Three-spin clusters in a Heisenberg magnet on an octahedron

Site i has spin sᵢ and spin vector Sᵢ (ħ = 1). Enclose the lowest eigenvalue E₀ of
  (a) H = S₁·S₂ + S₁·S₃ + S₁·S₄ + S₁·S₅ + S₂·S₃ + S₂·S₄ + S₂·S₆ + S₃·S₅ + S₃·S₆ + S₄·S₅ + S₄·S₆ + S₅·S₆, with all spins 1/2
  (b) H = 2S₁·S₂ + 2S₁·S₃ + 2S₁·S₄ + S₁·S₅ + 3S₂·S₃ + 2S₂·S₄ + 3S₂·S₆ + S₃·S₅ + S₃·S₆ + S₄·S₅ + 2S₄·S₆ + S₅·S₆, with all spins 1/2
  (c) H = S₁·S₂ + 2S₁·S₃ + 2S₁·S₄ + S₁·S₅ + 4S₂·S₃ + 2S₂·S₄ + 2S₂·S₆ + 4S₃·S₅ + S₃·S₆ + 4S₄·S₅ + S₄·S₆ + 2S₅·S₆, with all spins 1/2

Bounds are rounded outwards (lower ones down, upper ones up). Percentages come from the rounded numbers as printed.

(a) Giving each term its own lowest eigenvalue, E₀ ≥ −9. On the doublets of three spins ½, the swaps 2Sᵢ·Sⱼ + ½ act as reflections in mirrors 60° apart. So a cluster with couplings u, v, w has the levels −(u + v + w)/4 ± R/2, with R² = u² + v² + w² − uv − uw − vw, and a quartet at (u + v + w)/4. Split H into these parts:
  S₁·S₂ + S₁·S₃ + S₂·S₃ has R² = 1 + 1 + 1 − 1 − 1 − 1 = 0, minimum −3/4
  S₁·S₄ + S₁·S₅ + S₄·S₅ has R² = 0, minimum −3/4
  S₂·S₄ + S₂·S₆ + S₄·S₆ has R² = 0, minimum −3/4
  S₃·S₅ + S₃·S₆ + S₅·S₆ has R² = 0, minimum −3/4
So E₀ ≥ −3.

For an upper bound, take a − b, where a = (1,2)(3,5)(4,6), b = (1,3)(2,4)(5,6) are products of singlets (↑↓ − ↓↑)/√2. Between two of them, Sᵢ·Sⱼ is −3/4 or 3/4 times the overlap if their bonds link i to j in an odd or even number of steps, and otherwise 0. So
  ⟨a|H|a⟩ = (3/4)(−1 − 1 − 1) = −9/4
  ⟨a|b⟩ = 1/4, ⟨a|H|b⟩ = (3/16)(−1 − 1 + 1 + 1 + 1 − 1 + 1 − 1 + 1 + 1 − 1 − 1) = 0
  ⟨b|H|b⟩ = (3/4)(−1 − 1 − 1) = −9/4
and ⟨H⟩ = [−9/4 − 9/4]/[1 − 2·(1/4) + 1] = −3. The bounds meet, so E₀ = −3.

(b) Term by term, E₀ ≥ −63/4. Split H into these parts:
  (9/5)S₁·S₂ + (9/5)S₁·S₃ + (9/5)S₂·S₃ has R² = 81/25 + 81/25 + 81/25 − 81/25 − 81/25 − 81/25 = 0, minimum −27/20
  (1/5)S₁·S₂ + (1/5)S₁·S₄ + (1/5)S₂·S₄ has R² = 1/25 + 1/25 + 1/25 − 1/25 − 1/25 − 1/25 = 0, minimum −3/20
  (1/5)S₁·S₃ + (2/5)S₁·S₄ has R² = 1/25 + 4/25 − 2/25 = 3/25, minimum −3/20 − √3/10
  S₁·S₄ + S₁·S₅ + S₄·S₅ has R² = 0, minimum −3/4
  (2/5)S₁·S₄ + (1/5)S₄·S₆ has R² = 4/25 + 1/25 − 2/25 = 3/25, minimum −3/20 − √3/10
  (3/5)S₂·S₃ + (3/5)S₃·S₅ has R² = 9/25 + 9/25 − 9/25 = 9/25, minimum −3/5
  (3/5)S₂·S₃ + (3/5)S₂·S₆ + (3/5)S₃·S₆ has R² = 9/25 + 9/25 + 9/25 − 9/25 − 9/25 − 9/25 = 0, minimum −9/20
  (9/5)S₂·S₄ + (9/5)S₂·S₆ + (9/5)S₄·S₆ has R² = 0, minimum −27/20
  (3/5)S₂·S₆ + (3/5)S₅·S₆ has R² = 9/25, minimum −3/5
  (2/5)S₃·S₅ + (2/5)S₃·S₆ + (2/5)S₅·S₆ has R² = 4/25 + 4/25 + 4/25 − 4/25 − 4/25 − 4/25 = 0, minimum −3/10
The shared terms add up: 9/5 + 1/5 = 2 for S₁·S₂, S₁·S₃; 9/5 + 3/5 + 3/5 = 3 for S₂·S₃; 1/5 + 2/5 + 1 + 2/5 = 2 for S₁·S₄; 1/5 + 9/5 = 2 for S₂·S₄, S₄·S₆; 3/5 + 2/5 = 1 for S₃·S₅, S₃·S₆, S₅·S₆; 3/5 + 9/5 + 3/5 = 3 for S₂·S₆. So E₀ ≥ −117/20 − √3/5 ≥ −6.1965.

For an upper bound, take 5a − 3b − 2c, where a = (1,4)(2,3)(5,6), b = (1,2)(3,6)(4,5), c = (1,4)(2,6)(3,5). So
  ⟨a|H|a⟩ = (3/4)(−2 − 3 − 1) = −9/2
  ⟨a|b⟩ = 1/4, ⟨a|H|b⟩ = (3/16)(−2 + 2 − 2 + 1 − 3 + 2 + 3 + 1 − 1 − 1 + 2 − 1) = 3/16
  ⟨a|c⟩ = −1/2, ⟨a|H|c⟩ = (−3/8)(−2 − 3 − 3 − 1 + 1 − 1) = 27/8
  ⟨b|H|b⟩ = (3/4)(−2 − 1 − 1) = −3
  ⟨b|c⟩ = 1/4, ⟨b|H|c⟩ = (3/16)(−2 − 2 − 2 + 1 + 3 + 2 − 3 − 1 − 1 − 1 − 2 + 1) = −21/16
  ⟨c|H|c⟩ = (3/4)(−2 − 3 − 1) = −9/2
and ⟨H⟩ = [25·(−9/2) − 30·(3/16) − 20·(27/8) + 9·(−3) + 12·(−21/16) + 4·(−9/2)]/[25 − 30·(1/4) − 20·(−1/2) + 9 + 12·(1/4) + 4] = −657/116 ≤ −5.6637.

Hence −6.1965 ≤ E₀ ≤ −5.6637, a gap of 9.4% of the trial energy's depth below the spectrum's mean (at 0). Numerically (uncertified) E₀ ≈ −5.6642, so the lower bound has over 99% of the slack.

(c) Term by term, E₀ ≥ −39/2. Split H into these parts:
  S₁·S₂ + S₁·S₃ + S₂·S₃ has R² = 0, minimum −3/4
  S₁·S₃ + S₁·S₅ + S₃·S₅ has R² = 0, minimum −3/4
  2S₁·S₄ + 2S₄·S₅ has R² = 4 + 4 − 4 = 4, minimum −2
  (5/2)S₂·S₃ + (5/2)S₃·S₅ has R² = 25/4 + 25/4 − 25/4 = 25/4, minimum −5/2
  (1/2)S₂·S₃ + (1/2)S₂·S₆ + (1/2)S₃·S₆ has R² = 1/4 + 1/4 + 1/4 − 1/4 − 1/4 − 1/4 = 0, minimum −3/8
  S₂·S₄ + S₄·S₅ has R² = 1 + 1 − 1 = 1, minimum −1
  S₂·S₄ + S₂·S₆ + S₄·S₆ has R² = 0, minimum −3/4
  (1/2)S₂·S₆ + (1/2)S₅·S₆ has R² = 1/4 + 1/4 − 1/4 = 1/4, minimum −1/2
  (1/2)S₃·S₅ + (1/2)S₃·S₆ + (1/2)S₅·S₆ has R² = 0, minimum −3/8
  S₄·S₅ + S₅·S₆ has R² = 1, minimum −1
Here 1 + 1 = 2 for S₁·S₃, S₂·S₄; 1 + 5/2 + 1/2 = 4 for S₂·S₃, S₃·S₅; 2 + 1 + 1 = 4 for S₄·S₅; 1/2 + 1 + 1/2 = 2 for S₂·S₆; 1/2 + 1/2 = 1 for S₃·S₆; 1/2 + 1/2 + 1 = 2 for S₅·S₆. So E₀ ≥ −10.

For an upper bound, take 3a − 3b + 2c, where a = (1,3)(2,6)(4,5), b = (1,4)(2,3)(5,6), c = (1,6)(2,4)(3,5). So
  ⟨a|H|a⟩ = (3/4)(−2 − 2 − 4) = −6
  ⟨a|b⟩ = −1/4, ⟨a|H|b⟩ = (−3/16)(1 − 2 − 2 + 1 − 4 − 2 − 2 − 4 + 1 − 4 + 1 − 2) = 27/8
  ⟨a|c⟩ = 1/4, ⟨a|H|c⟩ = (3/16)(1 − 2 − 2 + 1 − 4 − 2 − 2 − 4 + 1 − 4 + 1 − 2) = −27/8
  ⟨b|H|b⟩ = (3/4)(−2 − 4 − 2) = −6
  ⟨b|c⟩ = −1/4, ⟨b|H|c⟩ = (−3/16)(1 − 2 − 2 + 1 − 4 − 2 − 2 − 4 + 1 − 4 + 1 − 2) = 27/8
  ⟨c|H|c⟩ = (3/4)(−2 − 4) = −9/2
and ⟨H⟩ = [9·(−6) − 18·(27/8) + 12·(−27/8) + 9·(−6) − 12·(27/8) + 4·(−9/2)]/[9 − 18·(−1/4) + 12·(1/4) + 9 − 12·(−1/4) + 4] = −1071/130 ≤ −8.2384.

Hence −10 ≤ E₀ ≤ −8.2384, a gap of 21% of the trial energy's depth below the spectrum's mean (at 0). Numerically E₀ ≈ −8.3108, so the lower bound has 96% of the slack.